A sum of squares for the XY model in a field on an infinite chain with second-neighbour bonds

Each site has a spin ½ with Pauli matrices X, Y, Z, and a string is a product of these. H is the sum of h over all shifts of the site numbers. Enclose the ground-state energy per site, e₀, for
  (a) h = X₁X₂ + 3X₁X₃ − 3Y₁Y₂ + 3Y₁Y₃ − 5Z₁
  (b) h = X₁X₂ + X₁X₃ + 3Y₁Y₂ − 2Y₁Y₃ − Z₁
  (c) h = −3X₁X₂ − 3X₁X₃ − Y₁Y₂ − Y₁Y₃ − 5Z₁

Bounds are rounded outwards (lower ones down, upper ones up). Unless stated otherwise, percentages come from the rounded numbers as printed.

(a) Giving each term its own lowest eigenvalue, e₀ ≥ −15. The aim is to write the energy as a constant plus squares A†A, whose means cannot be negative. H is unchanged by shifts. Average the ground state over them, and write ≃ between operators that then have equal means. In A†A, two strings with real coefficients leave a cross term only if they commute, and a relative factor i reverses that. Take
  A₁ = 12 + X₁X₂ + 6X₁X₃ + 6Y₁Y₃ − 5Z₁ − 3Y₂Y₃ − 5Z₃ − 3iZ₁Y₂X₃ − iY₁X₂Z₃
    A₁†A₁ = 286 + 24X₁X₂ + 144X₁X₃ + 144Y₁Y₃ − 120Z₁ − 72Y₂Y₃ − 120Z₃ + 24X₂X₃ − 2Z₁Z₃ − 72Y₁Y₂ ≃ 286 + 48X₁X₂ + 144X₁X₃ + 144Y₁Y₃ − 240Z₁ − 144Y₁Y₂ − 2Z₁Z₃
Let W = A₁†A₁, and compare it with the energy term by term:
operator | coefficient in W | in 48h
X₁X₂ | 48 | 48
X₁X₃ | 144 | 144
Y₁Y₂ | −144 | −144
Y₁Y₃ | 144 | 144
Z₁ | −240 | −240
Z₁Z₃ | −2 | 0
1 | 286 | 0
So 48h ≃ W − 286 + 2Z₁Z₃. As ⟨W⟩ ≥ 0 and no string's mean exceeds 1 in size, e₀ ≥ (−286 − 2)/48 = −6.

For an upper bound, take the state (unnormalized, with Z = 1 on ↑), repeated every two sites:
  5|↑↑⟩ − |↓↓⟩ on sites 2 and 3, with ⟨X₂⟩ = ⟨Y₂⟩ = ⟨X₃⟩ = ⟨Y₃⟩ = 0, ⟨Z₂⟩ = ⟨Z₃⟩ = 12/13, ⟨X₂X₃⟩ = −5/13, ⟨Y₂Y₃⟩ = 5/13
A term's mean is the product of its parts' means in the blocks. The terms of h and of its shift by 1 give e₀ ≤ [−5·(12/13) − 5/13 − 3·(5/13) − 5·(12/13)]/2 = −70/13 ≤ −5.3846.

Hence −6 ≤ e₀ ≤ −5.3846, a gap of 11% of the trial energy's depth below the spectrum's mean (at 0). A ring of 12 sites gives −5.620 (uncertified).

(b) Term by term, e₀ ≥ −8. Average as before. Take
  A₁ = 8 + 8Y₁Y₂ − 2Z₁ − iY₁X₂ − 2iY₁Z₂X₃ − 3iZ₁Y₂X₃
    A₁†A₁ = 146 + 128Y₁Y₂ − 32Z₁ − 16Z₂ + 32X₂X₃ + 48X₁X₃ + 16X₁X₂ + 2X₁Z₂X₃ ≃ 146 + 128Y₁Y₂ − 48Z₁ + 48X₁X₂ + 48X₁X₃ + 2X₁Z₂X₃
Let W = A₁†A₁:
operator | in W | in 48h
X₁X₂ | 48 | 48
X₁X₃ | 48 | 48
Y₁Y₂ | 128 | 144
Y₁Y₃ | 0 | −96
Z₁ | −48 | −48
X₁Z₂X₃ | 2 | 0
1 | 146 | 0
So 48h ≃ W − 146 + 16Y₁Y₂ − 96Y₁Y₃ − 2X₁Z₂X₃. Thus e₀ ≥ (−146 − 16 − 96 − 2)/48 = −65/12 ≥ −5.4167.

For an upper bound, take the state, repeated every two sites:
  6|↑↑⟩ − 6i|↑↓⟩ + 6i|↓↑⟩ + 5|↓↓⟩ on sites 2 and 3, with ⟨X₂⟩ = ⟨X₃⟩ = 0, ⟨Y₂⟩ = 132/133, ⟨Z₂⟩ = ⟨Z₃⟩ = 11/133, ⟨Y₃⟩ = ⟨Y₂Y₃⟩ = −132/133, ⟨X₂X₃⟩ = −12/133
The terms of h and of its shift by 1 give e₀ ≤ [3·(−132/133)·(132/133) − 2·(−132/133)·(−132/133) − 11/133 − 12/133 + 3·(−132/133) − 2·(132/133)·(132/133) − 11/133]/2 ≤ −5.0641.

Hence −5.4167 ≤ e₀ ≤ −5.0641, a gap of 7.0% of the trial energy's depth below the spectrum's mean (at 0). A ring of 12 sites gives −5.110.

(c) Term by term, e₀ ≥ −13. Average as before. Take
  A₁ = 12 − 10X₂X₄ − 3Y₂Y₄ − 6Z₂ + 2X₃X₄ − 4Z₄ − 4iY₁X₂ + 4iY₁X₃ − 3iZ₂X₃Y₄
    A₁†A₁ = 350 − 240X₂X₄ − 72Y₂Y₄ − 144Z₂ + 48X₃X₄ − 96Z₄ − 90X₂X₃ − 48Y₁Y₂ ≃ 350 − 240X₁X₃ − 72Y₁Y₃ − 240Z₁ − 42X₁X₂ − 48Y₁Y₂
  A₂ = 9X₁Y₃ − 11X₂Y₃ + 4Z₁X₂Y₃ − 4X₁Z₂Y₃
    A₂² = 234 − 198X₁X₂ − 72Z₂ − 88Z₁ − 32Y₁Y₂ ≃ 234 − 198X₁X₂ − 160Z₁ − 32Y₁Y₂
Let W = A₁†A₁ + A₂²:
operator | in W | in 80h
X₁X₂ | −42 − 198 = −240 | −240
X₁X₃ | −240 | −240
Y₁Y₂ | −48 − 32 = −80 | −80
Y₁Y₃ | −72 | −80
Z₁ | −240 − 160 = −400 | −400
1 | 350 + 234 = 584 | 0
So 80h ≃ W − 584 − 8Y₁Y₃. Thus e₀ ≥ (−584 − 8)/80 = −37/5 = −7.4.

For an upper bound, take these blocks side by side, repeated every two sites:
  3|↑⟩ + 2|↓⟩ on site 1, with ⟨X₁⟩ = 12/13, ⟨Y₁⟩ = 0, ⟨Z₁⟩ = 5/13
  3|↑⟩ + 2|↓⟩ on site 2, with ⟨X₂⟩ = 12/13, ⟨Y₂⟩ = 0, ⟨Z₂⟩ = 5/13
The terms of h and of its shift by 1 give e₀ ≤ [−3·(12/13)·(12/13) − 3·(12/13)·(12/13) − 5·(5/13) − 3·(12/13)·(12/13) − 3·(12/13)·(12/13) − 5·(5/13)]/2 = −1189/169 ≤ −7.0355.

Hence −7.4 ≤ e₀ ≤ −7.0355, a gap of 5.2% of the trial energy's depth below the spectrum's mean (at 0). A ring of 12 sites gives −7.058. Of the unrounded lower bound's slack in that ring, in shares rounded to add up, the squares in turn hold 56%, 16%, and the leftover terms 28%.